Power iteration with two-sided bounds for two electrons on a strip of three triangles

The bonds ⟨ij⟩ are 1–2, 1–3, 2–3, 2–4, 3–4, 3–5, 4–5. An up and a down electron hop with amplitude −t, and have energy U on the same site and V on bonded sites. Enclose the lowest eigenvalue E₀ for
  (a) t = 1 on 1–3, 2–4, 3–5 and 2 elsewhere; U = −2; V = −1
  (b) t = 1; U = −2; V = −1
  (c) t = 1 on 2–3, 2–4, 3–4 and 3 elsewhere; U = 2; V = −4

Bounds are rounded outwards (lower ones down, upper ones up). Percentages come from the rounded numbers as printed.

(a) Let ψ depend on the particles' sites, in the order named. No off-diagonal element is positive, so by Perron–Frobenius some ground state is nonnegative and has every symmetry. Up to the site permutation (1 5)(2 4), and exchanging the electrons, the amplitudes (with their weights) are ψ₁ on [1,1] (2), ψ₂ on [1,2] (4), ψ₃ on [1,3] (4), ψ₄ on [1,4] (4), ψ₅ on [1,5] (2), ψ₆ on [2,2] (2), ψ₇ on [2,3] (4), ψ₈ on [2,4] (2), ψ₉ on [3,3] (1). The weight w counts the configurations that share an amplitude. H is symmetric for the squared norm Σ wψ², and ⟨H⟩ = Σ wψ(Hψ)/Σ wψ². On the amplitudes, H acts as
  (Hψ)₁ = −2ψ₁ − 4ψ₂ − 2ψ₃
  (Hψ)₂ = −2ψ₁ − ψ₂ − 2ψ₃ − ψ₄ − 2ψ₆ − ψ₇
  (Hψ)₃ = −ψ₁ − 2ψ₂ − ψ₃ − 2ψ₄ − ψ₅ − 2ψ₇ − ψ₉
  (Hψ)₄ = −ψ₂ − 2ψ₃ − 2ψ₅ − ψ₇ − 2ψ₈
  (Hψ)₅ = −2ψ₃ − 4ψ₄
  (Hψ)₆ = −4ψ₂ − 2ψ₆ − 4ψ₇ − 2ψ₈
  (Hψ)₇ = −ψ₂ − 2ψ₃ − ψ₄ − 2ψ₆ − 2ψ₇ − 2ψ₈ − 2ψ₉
  (Hψ)₈ = −4ψ₄ − 2ψ₆ − 4ψ₇ − ψ₈
  (Hψ)₉ = −4ψ₃ − 8ψ₇ − 2ψ₉

For any positive ψ, E₀ lies between the least and the greatest ratio Hψ/ψ (Collatz–Wielandt), taken entry by entry. A well-chosen constant minus H amplifies the ground state. Apply −1 − H repeatedly, removing common factors. Each row gives valid bounds, rounded outwards, with the first entry that sets each, and the best are kept:
ψ | Hψ | least ratio | greatest ratio
(1, 1, 1, 1, 1, 1, 1, 1, 1) | (−8, −9, −10, −8, −6, −12, −12, −11, −14) | −14.0000 (ψ₉) | −6.0000 (ψ₅)
(7, 8, 9, 7, 5, 11, 11, 10, 13) | (−64, −80, −86, −67, −46, −118, −123, −104, −150) | −11.5385 (ψ₉) | −9.1428 (ψ₁)
(57, 72, 77, 60, 41, 107, 112, 94, 137) | (−556, −726, −800, −608, −394, −1138, −1186, −996, −1478) | −10.7884 (ψ₉) | −9.6097 (ψ₅)
The last ψ has ⟨H⟩ = (−63384 − 209088 − 246400 − 145920 − 32308 − 243532 − 531328 − 187248 − 202486)/(6498 + 20736 + 23716 + 14400 + 3362 + 22898 + 50176 + 17672 + 18769) ≤ −10.4456.

Hence −10.7884 ≤ E₀ ≤ −10.4456, a gap of 4.1% of the trial energy's depth below the best unsymmetrized configuration (at −2). Numerically (uncertified) E₀ ≈ −10.4585, so the lower bound has 96% of the slack.

(b) Now
  (Hψ)₁ = −2ψ₁ − 2ψ₂ − 2ψ₃
  (Hψ)₂ = −ψ₁ − ψ₂ − ψ₃ − ψ₄ − ψ₆ − ψ₇
  (Hψ)₃ = −ψ₁ − ψ₂ − ψ₃ − ψ₄ − ψ₅ − ψ₇ − ψ₉
  (Hψ)₄ = −ψ₂ − ψ₃ − ψ₅ − ψ₇ − ψ₈
  (Hψ)₅ = −2ψ₃ − 2ψ₄
  (Hψ)₆ = −2ψ₂ − 2ψ₆ − 2ψ₇ − 2ψ₈
  (Hψ)₇ = −ψ₂ − ψ₃ − ψ₄ − ψ₆ − 2ψ₇ − ψ₈ − ψ₉
  (Hψ)₈ = −2ψ₄ − 2ψ₆ − 2ψ₇ − ψ₈
  (Hψ)₉ = −4ψ₃ − 4ψ₇ − 2ψ₉

Apply −1 − H repeatedly:
ψ | Hψ | least ratio | greatest ratio
(1, 1, 1, 1, 1, 1, 1, 1, 1) | (−6, −6, −7, −5, −4, −8, −8, −7, −10) | −10.0000 (ψ₉) | −4.0000 (ψ₅)
(5, 5, 6, 4, 3, 7, 7, 6, 9) | (−32, −34, −39, −27, −20, −50, −51, −42, −70) | −7.7778 (ψ₉) | −6.4000 (ψ₁)
(27, 29, 33, 23, 17, 43, 44, 36, 61) | (−178, −199, −234, −159, −112, −304, −313, −256, −430) | −7.1137 (ψ₇) | −6.5882 (ψ₅)
(151, 170, 201, 136, 95, 261, 269, 220, 369) | (−1044, −1188, −1391, −955, −674, −1840, −1895, −1552, −2618) | −7.0949 (ψ₉) | −6.9139 (ψ₁)
The last ψ has ⟨H⟩ = −7537494/1073487 ≤ −7.0215.

Hence −7.0949 ≤ E₀ ≤ −7.0215, a gap of 1.5% of the trial energy's depth below the best unsymmetrized configuration (at −2). Numerically E₀ ≈ −7.0222, so the lower bound has over 99% of the slack.

(c) Now
  (Hψ)₁ = 2ψ₁ − 6ψ₂ − 6ψ₃
  (Hψ)₂ = −3ψ₁ − 4ψ₂ − ψ₃ − ψ₄ − 3ψ₆ − 3ψ₇
  (Hψ)₃ = −3ψ₁ − ψ₂ − 4ψ₃ − ψ₄ − 3ψ₅ − 3ψ₇ − 3ψ₉
  (Hψ)₄ = −ψ₂ − ψ₃ − 3ψ₅ − 3ψ₇ − 3ψ₈
  (Hψ)₅ = −6ψ₃ − 6ψ₄
  (Hψ)₆ = −6ψ₂ + 2ψ₆ − 2ψ₇ − 2ψ₈
  (Hψ)₇ = −3ψ₂ − 3ψ₃ − 3ψ₄ − ψ₆ − 5ψ₇ − ψ₈ − ψ₉
  (Hψ)₈ = −6ψ₄ − 2ψ₆ − 2ψ₇ − 4ψ₈
  (Hψ)₉ = −12ψ₃ − 4ψ₇ + 2ψ₉

Apply 3 − H repeatedly:
ψ | Hψ | least ratio | greatest ratio
(1, 1, 1, 1, 1, 1, 1, 1, 1) | (−10, −15, −18, −11, −12, −8, −17, −14, −14) | −18.0000 (ψ₃) | −8.0000 (ψ₆)
(13, 18, 21, 14, 15, 11, 20, 17, 17) | (−208, −239, −311, −195, −210, −160, −304, −214, −298) | −17.5295 (ψ₉) | −12.5882 (ψ₈)
(247, 293, 374, 237, 255, 193, 364, 265, 349) | (−3508, −4195, −5671, −3319, −3666, −2630, −5339, −3596, −5246) | −15.1632 (ψ₃) | −13.5698 (ψ₈)
The last ψ has ⟨H⟩ = −32674878/2246377 ≤ −14.5455.

Hence −15.1632 ≤ E₀ ≤ −14.5455, a gap of 5.9% of the trial energy's depth below the best unsymmetrized configuration (at −4). Numerically E₀ ≈ −14.5757, so the lower bound has 95% of the slack.